Magnetization curves of an Ising model on the spinel cation lattice, with J₁, J₂, J₄ and J₅

The infinite spinel cation lattice has sites (1,1,−3), (3,−1,−1) of type A and (0,0,0), (2,2,0), (2,0,2), (0,2,2) of type B, repeated with periods (4,4,0), (4,0,4) and (0,4,4), with metric R² = x² + y² + z². Each site has a spin σ = ±1, and H = Σ J σᵢσⱼ, counting each pair once, with couplings labelled by symmetry class.

class | R² | example | pairs per site
1 | 8 | (0,0,0) to (2,2,0), B–B | 2
2 | 11 | (−3,1,1) to (0,0,0), A–B | 4
4 | 24 | (0,0,0) to (4,−2,2), B–B | 4
5 | 27 | (5,1,1) to (0,0,0), A–B | 4

Bound the least energy per site E₀ at each magnetization M from 0 to 1, for (J₁, J₂, J₄, J₅) = (6, 4, −1, 2), (6, 5, 2, 4), (5, −3, 1, −1), (12, 4, −5, 2) and (4, 1, 1, 1).

With spatial averages M = ⟨σ⟩ and C = ⟨σᵢσⱼ⟩, the energy per site is E = 2J₁C₁ + 4J₂C₂ + 4J₄C₄ + 4J₅C₅. An inequality that holds in every state of a small cluster can be averaged over all the cluster's symmetry images. That makes it a linear constraint on these moments in any configuration, periodic or not. Below, a, b, c, … are the values on a cluster's sites, in order, and brackets give the classes of their pairs. Coexisting domains of two structures attain the chord between their points (M, E). Kanamori's method proves a chord to be E₀ by writing E minus the chord as a sum of nonnegative terms. Overall M = (M_A + 2M_B)/3.

For (6, 4, −1, 2), E = 12C₁ + 16C₂ − 4C₄ + 8C₅. A search of periodic cells suggests these structures, with moments (M_A, M_B, C₁, C₂, C₄, C₅):
I: σ = +1 on type A and σ = −1 on type B; (1, −1, 1, −1, 1, −1); M = −1/3, E = −16
II: σ = −1 on type A and σ = +1 on type B; (−1, 1, 1, −1, 1, −1); M = 1/3, E = −16
III: σ = +1 everywhere; (1, 1, 1, 1, 1, 1); M = 1, E = 32

On the triangle a (0,0,0), b (5,1,1), c (0,2,2) [types BAB; ac in class 1; ab, bc in 5], ⟨(a+b+c)²⟩ = 3 + 2C₁ + 4C₅ ≥ 1, as the sum is odd, so L₁ = 1 + C₁ + 2C₅ ≥ 0.
On the triangle a (0,0,0), b (−3,1,1), c (0,2,2) [types BAB; ac in 1; ab, bc in 2], (a+b+c)² ≥ 1 gives L₂ = 1 + C₁ + 2C₂ ≥ 0.
Chord I–II is exact, as E + 16 = 4L₁ + 8L₂ + 4(1 − C₄) ≥ 0.
On (0,0,0), (5,1,1) [types BA; in class 5], L₃ = ⟨(1−a)(1−b)⟩ = 1 − M_A − M_B + C₅ ≥ 0.
On (0,0,0), (−3,1,1) [types BA; in class 2], L₄ = ⟨(1−a)(1−b)⟩ = 1 − M_A − M_B + C₂ ≥ 0.
On (0,0,0), (2,2,0) [types BB; in class 1], L₅ = ⟨(1−a)(1−b)⟩ = 1 − 2M_B + C₁ ≥ 0.
Chord II–III is exact, as E − (72M − 40) = 8L₃ + 16L₄ + 12L₅ + 4(1 − C₄) ≥ 0.

So in a field, with energy E − hM, M = 1/3 for 0 < h < 72 and M = 1 for h > 72. A linear program at fixed M also bounds E₀, starting from the range that the one-site moments leave each term alone (Fréchet's inequalities). At the M of II these already give E₀ ≥ −16, which it attains. The L add nothing there.

For (6, 5, 2, 4), E = 12C₁ + 20C₂ + 8C₄ + 16C₅. The candidates are:
IV: σ = −1 only where x + y − z ≡ 0 mod 8 (6-site cell); (1, −1/2, 0, −1/2, 0, −1/2); M = 0, E = −18
II: M = 1/3, E = −16
V: σ = −1 only where x − y − z ≡ 4 mod 8 (6-site cell); (1, 1/2, 0, 1/2, 0, 1/2); M = 2/3, E = 18
III: M = 1, E = 56

On (0,0,0), (5,1,1), (4,−2,2) [types BAB; bc in 2; ac in 4; ab in 5], (a+b+c)² ≥ 1 gives L₆ = 1 + C₂ + C₄ + C₅ ≥ 0.
On a (−2,−2,0), b (0,0,0), c (−3,1,1), d (2,0,2), e (0,2,2) [types BBABB; ab, bd, be, de in 1; ac, bc, ce in 2; ad, ae in 4; cd in 5], ⟨(a+b+2c+d+e−1)²⟩ = 9 − 4M_A − 8M_B + 8C₁ + 12C₂ + 4C₄ + 4C₅ ≥ 1, so L₇ = 2 − M_A − 2M_B + 2C₁ + 3C₂ + C₄ + C₅ ≥ 0.
Chord IV–II is exact, as E − (6M − 18) = 4L₁ + 4L₂ + 6L₆ + 2L₇ ≥ 0.
On (0,0,0), (4,−2,2) [types BB; in class 4], L₈ = ⟨(1−a)(1−b)⟩ = 1 − 2M_B + C₄ ≥ 0.
On a (0,0,0), b (2,2,0), c (−3,1,1), d (2,0,2), e (0,2,2) [types BBABB; ab, ad, ae, bd, be, de in 1; ac, ce in 2; bc, cd in 5], ⟨(a+b+c+d+e−2)²⟩ = 9 − 4M_A − 16M_B + 12C₁ + 4C₂ + 4C₅ ≥ 1, so L₉ = 2 − M_A − 4M_B + 3C₁ + C₂ + C₅ ≥ 0.
Chord II–V is exact, as E − (102M − 50) = 14L₃ + 18L₄ + 6L₅ + 8L₈ + 2L₉ ≥ 0.
Chord V–III is exact, as E − (114M − 58) = 16L₃ + 20L₄ + 12L₅ + 8L₈ + 2(1 − M_A) ≥ 0.
So M = 0 for 0 < h < 6, M = 1/3 for 6 < h < 102, M = 2/3 for 102 < h < 114 and M = 1 for h > 114.

For (5, −3, 1, −1), E = 10C₁ − 12C₂ + 4C₄ − 4C₅. The candidates are:
VI: σ = +1 only where x + y + z ≡ 0 mod 8 (6-site cell); (−1, −1/2, 0, 1/2, 0, 1/2); M = −2/3, E = −8
V: M = 2/3, E = −8
III: M = 1, E = −2

On (0,0,0), (−3,1,1), (−2,4,2) [types BAB; ab, bc in 2; ac in 4], (a−b+c)² ≥ 1 gives L₁₀ = 1 − 2C₂ + C₄ ≥ 0.
On the sites of L₂, (a−b+c)² ≥ 1 gives L₁₁ = 1 + C₁ − 2C₂ ≥ 0.
On the sites of L₁, (a−b+c)² ≥ 1 gives L₁₂ = 1 + C₁ − 2C₅ ≥ 0.
On the sites of L₉, ⟨(a+b−c+d+e)²⟩ = 5 + 12C₁ − 4C₂ − 4C₅ ≥ 1, so L₁₃ = 1 + 3C₁ − C₂ − C₅ ≥ 0.
Chord VI–V is exact, as E + 8 = 4L₁₀ + (1/2)L₁₁ + (1/2)L₁₂ + 3L₁₃ ≥ 0.
Chord V–III is exact, as E − (18M − 20) = 6L₅ + 4L₁₀ + 2L₁₁ + 2L₁₂ + 6(1 − M_A) ≥ 0.
So M = 2/3 for 0 < h < 18 and M = 1 for h > 18.

For (12, 4, −5, 2), E = 24C₁ + 16C₂ − 20C₄ + 8C₅. The candidates are:
VII: σ = −1 only at (4,2,−2), (3,−1,−1), (−1,3,−1), (0,0,0), (5,1,1), (1,5,1), (−2,4,2), (−1,−1,3), (3,3,3), (2,−2,4), (1,1,5), (5,5,5), with periods (8,0,0), (0,8,0), (0,0,8) (24-site cell); (−1, 1/2, 0, −1/2, 1/2, −1/2); M = 0, E = −22
II: M = 1/3, E = −20
VIII: σ = −1 only at (2,4,−2), (0,0,0), (4,−2,2), (−2,2,4), with periods (8,0,0), (0,8,0), (0,0,8) (24-site cell); (1, 1/2, 0, 1/2, 1/2, 1/2); M = 2/3, E = 2
III: M = 1, E = 28

On (0,0,0), (2,2,0), (4,−2,2) [types BBB; ab in 1; ac, bc in 4], (a+b−c)² ≥ 1 gives L₁₄ = 1 + C₁ − 2C₄ ≥ 0.
On the sites of L₉, ⟨(a+b+2c+d+e−1)²⟩ = 9 − 4M_A − 8M_B + 12C₁ + 8C₂ + 8C₅ ≥ 1, so L₁₅ = 2 − M_A − 2M_B + 3C₁ + 2C₂ + 2C₅ ≥ 0.
Chord VII–II is exact, as E − (6M − 22) = 2L₁ + 6L₂ + 10L₁₄ + 2L₁₅ ≥ 0.
Chord II–VIII is exact, as E − (66M − 42) = 6L₃ + 14L₄ + 8L₅ + 2L₉ + 10L₁₄ ≥ 0.
Chord VIII–III is exact, as E − (78M − 50) = 8L₃ + 16L₄ + 14L₅ + 10L₁₄ + 2(1 − M_A) ≥ 0.
So M = 0 for 0 < h < 6, M = 1/3 for 6 < h < 66, M = 2/3 for 66 < h < 78 and M = 1 for h > 78. At M = 1/3 the linear program's bound, with Fréchet's inequalities always kept, drops from −20 to −28 without L₁₄. No other single L matters there.

For (4, 1, 1, 1), E = 8C₁ + 4C₂ + 4C₄ + 4C₅. The candidates are:
IX: σ = −1 only at (0,−2,−10), (−2,0,−10), (−1,3,−9), (1,5,−7), (2,0,−6), (0,2,−6), (1,1,−3), (−2,0,−2), (0,0,0), (2,2,0), (1,5,1), (−2,2,4), (0,4,4), (−1,3,7), (0,0,8), (2,2,8), (0,2,10), (3,3,11), with periods (4,4,0), (4,−4,0), (0,0,24) (36-site cell); (0, 0, −2/9, 1/18, −1/3, −7/18); M = 0, E = −40/9
X: σ = −1 only where z ≡ 0 mod 4 (6-site cell); (1, 0, −1/3, 0, −1/3, 0); M = 1/3, E = −4
V: M = 2/3, E = 4
III: M = 1, E = 20

On (−4,2,−2), (0,0,0), (−2,4,2) [types BBB; all pairs in class 4], (a+b+c)² ≥ 1 gives L₁₆ = 1 + 3C₄ ≥ 0.
On the sites of L₉, ⟨(a+b+c+d+e)²⟩ = 5 + 12C₁ + 4C₂ + 4C₅ ≥ 1, so L₁₇ = 1 + 3C₁ + C₂ + C₅ ≥ 0.
On a (6,0,−2), b (4,2,−2), c (3,−1,−1), d (6,−2,0), e (0,0,0), f (2,2,0), g (4,4,0), k (5,1,1), l (4,−2,2), m (2,0,2), o (0,2,2), p (4,0,4) [types BBABBBBABBBB], add these lines, whose means follow the arrows:
  2(ef + em + fm) + bf + bg + eo + fg + fo + lm + lp + mo + mp → 15C₁
  2(fk + km) + ac + bc + bk + cd + cf + cl + cm + kl → 12C₂
  2(bm + fl) + af + ag + al + bd + be + dm + dp + el + fp + gm + go + op → 16C₄
  3ek + cg + cp + ko → 6C₅
Over 2¹² states the least sum is −11, so L₁₈ = 11 + 15C₁ + 12C₂ + 16C₄ + 6C₅ ≥ 0.
On a (2,−2,−4), b (4,0,−4), c (1,1,−3), d (2,−4,−2), e (6,0,−2), f (4,−4,0), g (6,−2,0), k (0,0,0), l (2,2,0), m (1,−3,1), o (5,1,1), p (2,0,2), r (0,2,2) [types BBABBBBBBAABB], add:
  −2(c + m + o) → −6M_A
  −(a + b + d + e + f + g) − 2(k + l + p + r) → −14M_B
  4(kl + kp + kr + lp + lr + pr) → 24C₁
  2(ck + cl + km + lo + mp + op) → 12C₂
  ae + af + bd + bg + dg + ef → 6C₄
  2(cp + cr + ko + lm + mr + or) + am + bo + cd + ce + fo + gm → 18C₅
Over 2¹³ states the least sum is −16, so L₁₉ = 8 − 3M_A − 7M_B + 12C₁ + 6C₂ + 3C₄ + 9C₅ ≥ 0.
On a cluster of 19 sites, optimized weights (not listed), checked on all 2¹⁹ states, give L₂₀ = 51 − 9M_A − 15M_B + 78C₁ + 53C₂ + 42C₄ + 44C₅ ≥ 0.
Chord IX–X is not proved: E − ((4/3)M − 1148/243) = (7/27)L₁ + (110/243)L₁₆ + (98/81)L₁₇ + (7/81)L₁₈ + (2/27)L₁₉ + (2/81)L₂₀ ≥ 0 falls 68/243 short, at moments (8/27, 0, −5/27, −1/27, −1/3, −11/27) for which no structure was found.
On the tetrahedron a (−2,−2,0), b (0,0,0), c (2,0,2), d (0,2,2) [types BBBB; ab, bc, bd, cd in 1; ac, ad in 4], ⟨(a+b+c+d−1)²⟩ = 5 − 8M_B + 8C₁ + 4C₄ ≥ 1, so L₂₁ = 1 − 2M_B + 2C₁ + C₄ ≥ 0.
Chord X–V is exact, as E − (24M − 12) = 4L₃ + 4L₄ + 4L₂₁ ≥ 0.
Chord V–III is exact, as E − (48M − 28) = 4L₃ + 4L₄ + 8L₅ + 4L₈ + 8(1 − M_A) ≥ 0.
So M = 2/3 for 24 < h < 48 and M = 1 for h > 48. This leaves out the structures next to an unproved chord.

The searches whose results were kept took 2 s.